The order of the low levels of H₆⁴⁺ (centred trigonal bipyramid, R = 3 bohr)

Two electrons move in the continuum around fixed nuclei: H(2) and H(3) are the poles of a trigonal bipyramid and H(4), H(5) and H(6) its equator, all at a distance R from H(1) at its centre, where R = 3. In atomic units Ĥ = h₁ + h₂ + 1/r₁₂, with h = −∇²/2 − 1/r_H(1) − 1/r_H(2) − 1/r_H(3) − 1/r_H(4) − 1/r_H(5) − 1/r_H(6). Energies omit the nuclear repulsion, 5·1/3 + 6·1/4.243 + 3·1/5.196 + 1/6 ≈ 3.825. The point group is D3h, with H(1) at (0, 0, 0), H(2) at (0, 0, 3.00) and H(4) at (3.00, 0, 0) and the others placed by symmetry. Levels are numbered 1¹A₁′, 2¹A₁′, … in each sector. How much of their order can be proved?

Bounds are rounded outwards (lower ones down, upper ones up). Gaps come from the printed numbers.

The states of h below −0.705 are counted by the eigenvalues above 1 of its Birman–Schwinger kernel. Expanding that in 1710 Sturmians, with a bound on the rest, shows that eigenvalue number 33 is at most 0.985, so there are only 32: 7×a₁′ + 4×a₂″ + 6×e′ + 4×e″ + a₂′. Gaussian orbitals |i⟩ approximate those, and e′ + a₁′ + a₂″ more allow for correlation. Bounds on their residuals prove h ≥ Σ eᵢ|i⟩⟨i| − 0.705(1 − P), where P projects on all 36. These are the main ones used below, with their radius about the centre of charge, their mean inverse distance from each kind of centre (which shows where they sit) and their e:

orbital | √⟨r²⟩ | ⟨1/r_H(1)⟩ | ⟨1/r_H(2)⟩ | ⟨1/r_H(4)⟩ | e
1a₁′ | 1.69 | 1.00 | 0.34 | 0.34 | −2.1752
1a₂″ | 2.87 | 0.41 | 0.57 | 0.26 | −1.7642
1e′ | 2.90 | 0.40 | 0.26 | 0.47 | −1.7277
2a₁′ | 3.13 | 0.43 | 0.63 | 0.25 | −1.6224
3a₁′ | 3.1 | 0.53 | 0.25 | 0.48 | −1.5872
2e′ | 3.1 | 0.40 | 0.27 | 0.35 | −1.3037

Without repulsion a configuration has its bare energy, the sum of its e. A state with an electron outside P is only known to lie above −2.1752 − 0.705 = −2.8802, a ceiling on every bound from these orbitals. Bazley's projection restores part of the repulsion: by Cauchy–Schwarz, 1/r₁₂ is at least the operator that is (Q r₁₂ Q)⁻¹ on a set Q of configurations and 0 elsewhere, so that replacement lowers every level. Here Q holds all 1296 products, and the true Ĥ in the same space gives upper bounds (34 s). Each gap is relative to the level's distance below the one-electron ion at −2.173.

level | leading configuration (uncertified) | its bare energy | lower | upper | gap
1¹A₁′ | (1a₁′)² 85% | −2.1752 − 2.1752 = −4.3504 | −3.856 | −3.833 | 1.4%
1³A₂″ | 1a₁′ 1a₂″ 97% | −2.1752 − 1.7642 = −3.9394 | −3.631 | −3.620 | 0.76%
1³E′ | 1a₁′ 1e′ 97% | −2.1752 − 1.7277 = −3.9029 | −3.592 | −3.582 | 0.71%
1¹A₂″ | 1a₁′ 1a₂″ 93% | −2.1752 − 1.7642 = −3.9394 | −3.563 | −3.543 | 1.5%
1¹E′ | 1a₁′ 1e′ 92% | −2.1752 − 1.7277 = −3.9029 | −3.539 | −3.524 | 1.1%
1³A₁′ | 1a₁′ 2a₁′ 95% | −2.1752 − 1.6224 = −3.7976 | −3.491 | −3.475 | 1.2%
2¹A₁′ | 1a₁′ 2a₁′ 66% | −2.1752 − 1.6224 = −3.7976 | −3.487 | −3.470 | 1.3%
2³A₁′ | 1a₁′ 3a₁′ 94% | −2.1752 − 1.5872 = −3.7624 | −3.451 | −3.436 | 1.2%
3¹A₁′ | 1a₁′ 3a₁′ 54% | −2.1752 − 1.5872 = −3.7624 | −3.346 | −3.299 | 4.2%
1¹E″ | 1a₂″ 1e′ 91% | −1.7642 − 1.7277 = −3.4919 | −3.228 | −3.219 | 0.86%
1³E″ | 1a₂″ 1e′ 98% | −1.7642 − 1.7277 = −3.4919 | −3.225 | −3.214 | 1.1%
1³A₂′ | (1e′)² 98% | −1.7277 − 1.7277 = −3.4554 | −3.219 | −3.212 | 0.67%
4¹A₁′ | (1a₂″)² 65% | −1.7642 − 1.7642 = −3.5284 | −3.200 | −3.178 | 2.2%
2¹E′ | (1e′)² 67% | −1.7277 − 1.7277 = −3.4554 | −3.187 | −3.177 | 1.0%
2³A₂″ | 1a₂″ 2a₁′ 93% | −1.7642 − 1.6224 = −3.3866 | −3.170 | −3.157 | 1.3%
2³E′ | 1a₁′ 2e′ 94% | −2.1752 − 1.3037 = −3.4789 | −3.168 | −3.153 | 1.5%
3¹E′ | 1a₁′ 2e′ 75% | −2.1752 − 1.3037 = −3.4789 | −3.139 | −3.120 | 2.0%

The same calculation puts every other level at −3.102 or above, so exactly 5·1 + 4·2 + 5·3 + 3·6 = 46 states lie lower, counting each level's spin and spatial degeneracy. The proved order is 1¹A₁′ < 1³A₂″ < 1³E′ < 1¹A₂″ < 1¹E′ < {1³A₁′, 2¹A₁′} < 2³A₁′ < 3¹A₁′ < {1¹E″, 1³E″, 1³A₂′} < {4¹A₁′, 2¹E′} < {2³A₂″, 2³E′} < 3¹E′, with overlapping enclosures in braces. Repulsion puts 2³A₂″ below 3¹E′, although 1a₂″ 2a₁′ starts 0.0923 above 1a₁′ 2e′.

Separate Temple–Lehmann bounds with correlated Gaussians narrow 1¹A₁′ to [−3.837603, −3.837389], 1³A₂″ to [−3.621084, −3.620950], 1³E′ to [−3.583612, −3.583370], 1³A₁′ to [−3.47829, −3.47775] and 2³A₁′ to [−3.43889, −3.43828].

Where one configuration makes up at least half of both a triplet and a singlet of the same symmetry, the best of these enclosures test Hund's rule. The means are those of the pure configuration in each spin:

configuration | levels | ⟨r₁₂⟩ | ⟨1/r₁₂⟩ | singlet − triplet | lower level
1a₁′ 1a₂″ | 1³A₂″, 1¹A₂″ | 3.42, 2.82 | 0.333, 0.443 | [0.057950, 0.078084] | triplet
1a₁′ 1e′ | 1³E′, 1¹E′ | 3.40, 2.91 | 0.334, 0.429 | [0.044370, 0.059612] | triplet
1a₁′ 2a₁′ | 1³A₁′, 2¹A₁′ | 3.40, 3.27 | 0.328, 0.409 | [−0.00925, 0.00829] | undecided
1a₁′ 3a₁′ | 2³A₁′, 3¹A₁′ | 3.37, 3.19 | 0.332, 0.457 | [0.09228, 0.13989] | triplet
1a₂″ 1e′ | 1³E″, 1¹E″ | 3.92, 3.90 | 0.283, 0.296 | [−0.014, 0.006] | undecided
1a₁′ 2e′ | 2³E′, 3¹E′ | 3.37, 3.22 | 0.343, 0.400 | [0.014, 0.048] | triplet